Testing a trial state with one node for a Coulomb-plus-quadratic potential in four dimensions

(a) A particle in four dimensions has H = −∇² + V with V = r²/4 − 1/r (ħ²/2m = 1). E₀ < E₁ < … are its levels with angular momentum ℓ = 2. Writing ψ = r²Yf(r), with Y a spherical harmonic, makes f a radial function in 8 dimensions, with ∇²f = f″ + 7f′/r and weight r⁷. The state f = (r − 16/5)φ with φ = r⁴ e^(−3r) has as many nodes as the eigenfunction of E₁, and mean energy C. Prove or refute the claim E₁ ≤ C.
(b) As in (a), with V = r²/4 − 2/r and f = (r − 3)φ.

Bounds are rounded outwards (lower ones down, upper ones up), and C is rounded towards E₁. Gaps and percentages come from the rounded numbers as printed.

(a) The variational principle covers the trial state only if it is orthogonal to the exact lowest state. Here f′/φ = −3r + 73/5 − 64/(5r). Averaging over the normalized φ², ⟨rⁿ⁺¹⟩/⟨rⁿ⟩ = (n + 16)/6, so ⟨1/r²⟩ = 6/35, ⟨1/r⟩ = 2/5, ⟨r⟩ = 8/3, ⟨r²⟩ = 68/9, ⟨r³⟩ = 68/3 and ⟨r⁴⟩ = 646/9. Then
  norm = ⟨r² − 32r/5 + 256/25⟩ = 68/9 − 256/15 + 256/25 = 164/225
  kinetic = ⟨9r² − 438r/5 + 7249/25 − 9344/(25r) + 4096/(25r²)⟩ = 68 − 1168/5 + 7249/25 − 18688/125 + 24576/875 = 103/35
  potential = ⟨r⁴/4 − 8r³/5 + 64r²/25 − r + 32/5 − 256/(25r)⟩ = 323/18 − 544/15 + 4352/225 − 8/3 + 32/5 − 512/125 = 493/750
so C = (103/35 + 493/750)/(164/225) = 1383/280 < 4.940.

The isotonic potential V₀ = r²/4 − 29/(25r²) has levels eₙ = (1/2)(4n + 38/5). Since
  r²(V − V₀ + 5/23) = 5r²/23 − r + 29/25 = (5/23)(r − 23/10)² + 1/100 ≥ 0
min–max gives E₁ ≥ 29/5 − 5/23 = 642/115. That exceeds C, so the claim is false.

A second Ritz value is always an upper bound. Take φ = r^(9/2) e^(−3r) and the orthogonal χ = (r − 17/6)φ. Matrix elements are taken as (g, Hh) = ∫(g′h′ + Vgh). Averaging over the normalized φ², ⟨rⁿ⁺¹⟩/⟨rⁿ⟩ = (n + 17)/6, so ⟨1/r²⟩ = 3/20, ⟨1/r⟩ = 3/8, ⟨r⟩ = 17/6, ⟨r²⟩ = 17/2, ⟨r³⟩ = 323/12 and ⟨r⁴⟩ = 1615/18. Then
  (φ, Hφ) = ⟨r²/4 + 9 − 28/r + 81/(4r²)⟩ = 17/8 + 9 − 21/2 + 243/80 = 293/80
  (φ, Hχ) = ⟨r³/4 − 17r²/24 + 9r − 113/2 + 1249/(12r) − 459/(8r²)⟩ = 323/48 − 289/48 + 51/2 − 113/2 + 1249/32 − 1377/160 = 2/15
  (χ, Hχ) = ⟨r⁴/4 − 17r³/12 + 1585r²/144 − 85r + 1669/6 − 13141/(36r) + 2601/(16r²)⟩ = 1615/72 − 5491/144 + 26945/288 − 1445/6 + 1669/6 − 13141/96 + 7803/320 = 7747/2880
  ‖χ‖² = ⟨r² − 17r/3 + 289/36⟩ = 17/2 − 289/18 + 289/36 = 17/36
The Ritz values solve (E − 293/80)(E − 7747/1360) = 16/425, so E₀ ≤ 1591/340 − √((1383/1360)² + 16/425) < 3.645 and E₁ ≤ 1591/340 + √((1383/1360)² + 16/425) < 5.715.

So 5.582 ≤ E₁ ≤ 5.715, a gap of 6.6% of the spacing E₁ − E₀ (2.03). Numerically (uncertified) E₁ ≈ 5.6288. On the same scale the lower bound misses it by 2.3%, and the upper by 4.2%.

(b) Here f′/φ = −3r + 14 − 12/r. Averaging over the normalized φ², ⟨rⁿ⁺¹⟩/⟨rⁿ⟩ = (n + 16)/6, so ⟨1/r²⟩ = 6/35, ⟨1/r⟩ = 2/5, ⟨r⟩ = 8/3, ⟨r²⟩ = 68/9, ⟨r³⟩ = 68/3 and ⟨r⁴⟩ = 646/9. Then
  norm = ⟨r² − 6r + 9⟩ = 68/9 − 16 + 9 = 5/9
  kinetic = ⟨9r² − 84r + 268 − 336/r + 144/r²⟩ = 68 − 224 + 268 − 672/5 + 864/35 = 16/7
  potential = ⟨r⁴/4 − 3r³/2 + 9r²/4 − 2r + 12 − 18/r⟩ = 323/18 − 34 + 17 − 16/3 + 12 − 36/5 = 37/90
so C = (16/7 + 37/90)/(5/9) = 1699/350 < 4.855.

The isotonic potential V₀ = r²/4 − 56/(25r²) has levels eₙ = (1/2)(4n + 36/5). Since
  r²(V − V₀ + 25/56) = 25r²/56 − 2r + 56/25 = (25/56)(r − 56/25)² ≥ 0
min–max gives E₁ ≥ 28/5 − 25/56 = 1443/280. That exceeds C, so the claim is false.

Take φ = r⁴ e^(−3r) and the orthogonal χ = (r − 8/3)φ. Averaging over the normalized φ², ⟨rⁿ⁺¹⟩/⟨rⁿ⟩ = (n + 16)/6, so ⟨1/r²⟩ = 6/35, ⟨1/r⟩ = 2/5, ⟨r⟩ = 8/3, ⟨r²⟩ = 68/9, ⟨r³⟩ = 68/3 and ⟨r⁴⟩ = 646/9. Then
  (φ, Hφ) = ⟨r²/4 + 9 − 26/r + 16/r²⟩ = 17/9 + 9 − 52/5 + 96/35 = 1018/315
  (φ, Hχ) = ⟨r³/4 − 2r²/3 + 9r − 53 + 268/(3r) − 128/(3r²)⟩ = 17/3 − 136/27 + 24 − 53 + 536/15 − 256/35 = 46/945
  (χ, Hχ) = ⟨r⁴/4 − 4r³/3 + 97r²/9 − 80r + 731/3 − 2624/(9r) + 1024/(9r²)⟩ = 323/18 − 272/9 + 6596/81 − 640/3 + 731/3 − 5248/45 + 2048/105 = 13439/5670
  ‖χ‖² = ⟨r² − 16r/3 + 64/9⟩ = 68/9 − 128/9 + 64/9 = 4/9
The Ritz values solve (E − 1018/315)(E − 13439/2520) = 529/99225, so E₀ ≤ 21583/5040 − √((353/336)² + 529/99225) < 3.230 and E₁ ≤ 21583/5040 + √((353/336)² + 529/99225) < 5.336.

So 5.153 ≤ E₁ ≤ 5.336, a gap of 8.9% of the spacing E₁ − E₀ (2.06). Numerically (uncertified) E₁ ≈ 5.2495. On the same scale the lower bound misses it by 4.7%, and the upper by 4.2%.